The magnetization curve of the spin-(½, 1, 1) Heisenberg trimerized chain

Each cell n ∈ ℤ has spins aₙ, bₙ and cₙ of lengths ½, 1 and 1 (ħ = 1), and

H = H₀ − h Sᶻ_total, with H₀ = Σₙ [aₙ·bₙ + bₙ·cₙ − 2 cₙ·aₙ₊₁].

Bound M, the ground state's Sᶻ per cell, for h ≥ 0.

Bounds on energies, M and h are rounded outwards (lower ones down, upper ones up). Widths come from the printed bounds.

Let e(h) be the ground-state energy per cell. At h = 1, the translates of

K = a₂·b₂ + 0.75 b₁·c₁ + 0.25 b₂·c₂ − 2 c₁·a₂ − aᶻ₂ − 0.5 bᶻ₁ − 0.5 bᶻ₂ − 0.75 cᶻ₁ − 0.25 cᶻ₂

add up to H. The lowest sectors of K begin at −3.388 for total Sᶻ = −½ (35 states), −3.744005 for ½ (35), −3.721 for 3/2 (26) and −3.487 for 5/2 (14). So e(1) ≥ −3.745.

Below, L ≤ e comes in the same way from clusters of up to seven spins, with the best added operator that cancels between translates. These are separate certificates, which are not printed, and L(1) = −3.705 improves on the bound from K. A matrix-product state with ⟨H₀⟩ ≤ ε and magnetization m (both rounded safely) gives e ≤ U = ε − hm, rounded up. Reversing all spins shows that M ≥ 0 for h > 0. A ground state at h is a trial state at h′, so (h′ − h)M ≤ U(h) − L(h′), and the best h′ on each side gives the last column. A cluster certificate proves M = 2.5 for h > 2.501.

h | ε | m | U | L | proved M
0 | −3.1941 | 0.5 | −3.1941 | −3.207 | within ±0.52
0.2 | −3.1941 | 0.5 | −3.2941 | −3.305 | 0.435 to 0.514
0.4 | −3.1941 | 0.5 | −3.3941 | −3.405 | 0.467 to 0.519
0.6 | −3.1941 | 0.5 | −3.4941 | −3.5033 | 0.478 to 0.528
0.8 | −3.1941 | 0.5 | −3.5941 | −3.6032 | 0.483 to 0.555
1 | −3.1941 | 0.5 | −3.6941 | −3.705 | 0.48 to 0.71
1.2 | −2.9068 | 0.7553 | −3.8131 | −3.836 | 0.54 to 1.00
1.4 | −2.5754 | 1.0104 | −3.9899 | −4.013 | 0.76 to 1.24
1.6 | −2.1681 | 1.2814 | −4.2183 | −4.237 | 1.02 to 1.50
1.8 | −1.8056 | 1.5 | −4.5056 | −4.518 | 1.34 to 1.57
2 | −1.8056 | 1.5 | −4.8056 | −4.818 | 1.43 to 1.72
2.2 | −1.1666 | 1.802 | −5.131 | −5.149 | 1.56 to 2.04
2.4 | −0.3939 | 2.1373 | −5.5234 | −5.539 | 1.87 to 2.39
2.6 | 0.5 | 2.5 | −6 | −6 | 2.5

The trial energy −3.1941 − 0.5h exceeds L(0) by at most 0.0129 and L(1) by at most 0.0109, so 0.5 − 0.0129/h ≤ M ≤ 0.5 + 0.0109/(1 − h) in between. For 0.25 ≤ h ≤ 0.75, this keeps M within 0.448 to 0.544, where 1/2 is 1/5 of saturation. The trial state at h = 0 has, averaged over n, ⟨aᶻₙ⟩ = 0.366, ⟨bᶻₙ⟩ = −0.544, ⟨cᶻₙ⟩ = 0.677, ⟨aₙ·bₙ⟩ = −0.700, ⟨bₙ·cₙ⟩ = −1.622 and ⟨cₙ·aₙ₊₁⟩ = 0.436.

The trial states stay at m ≈ 3/2 (3/5 of saturation) from h = 1.8 to 2, but with U − L up to 0.0124 there, M is held only loosely. The trial state at h = 1.8 has, averaged over n, ⟨aᶻₙ⟩ = 0.399, ⟨bᶻₙ⟩ = 0.353, ⟨cᶻₙ⟩ = 0.747, ⟨aₙ·bₙ⟩ = −0.218, ⟨bₙ·cₙ⟩ = −0.660 and ⟨cₙ·aₙ₊₁⟩ = 0.464.

At h = 0.6, the rows 0 and 1 give (−3.207 + 3.4941)/0.6 ≤ M ≤ (−3.4941 + 3.705)/0.4. That interval depends on the cluster (a run of sites in the order a₁, b₁, c₁, a₂, …) as follows.

best of up to three clusters of each length, by the sum of both L | L(0) | L(1) | M(0.6) | width, as a part of saturation | time
c₁…c₂ | −3.341 | −3.834 | 0.25 to 0.85 | 24% | 0.1 s
c₁…a₃ | −3.27 | −3.783 | 0.37 to 0.73 | 14% | 0.2 s
b₁…a₃ | −3.227 | −3.727 | 0.44 to 0.59 | 6.0% | 0.6 s
first table (up to 7 spins) | −3.207 | −3.705 | 0.478 to 0.528 | 2.0% | 5 s

The rounded table can't prove an exactly flat plateau, but it limits how wide one can be. A state of magnetization M has ⟨H₀⟩ ≥ L + hM for every row of the first table. To be a ground state it must lie at or below every trial energy, which is possible only between the fields listed here for chosen values of M.

M | ⟨H₀⟩ ≥ | lowest h | highest h
1/2 | −3.2032 | 0 | (−2.9068 + 3.2032)/(0.7553 − 0.5) ≤ 1.17
3/2 | −1.818 | (−1.818 + 2.1681)/(1.5 − 1.2814) ≥ 1.60 | (−1.1666 + 1.818)/(1.802 − 1.5) ≤ 2.16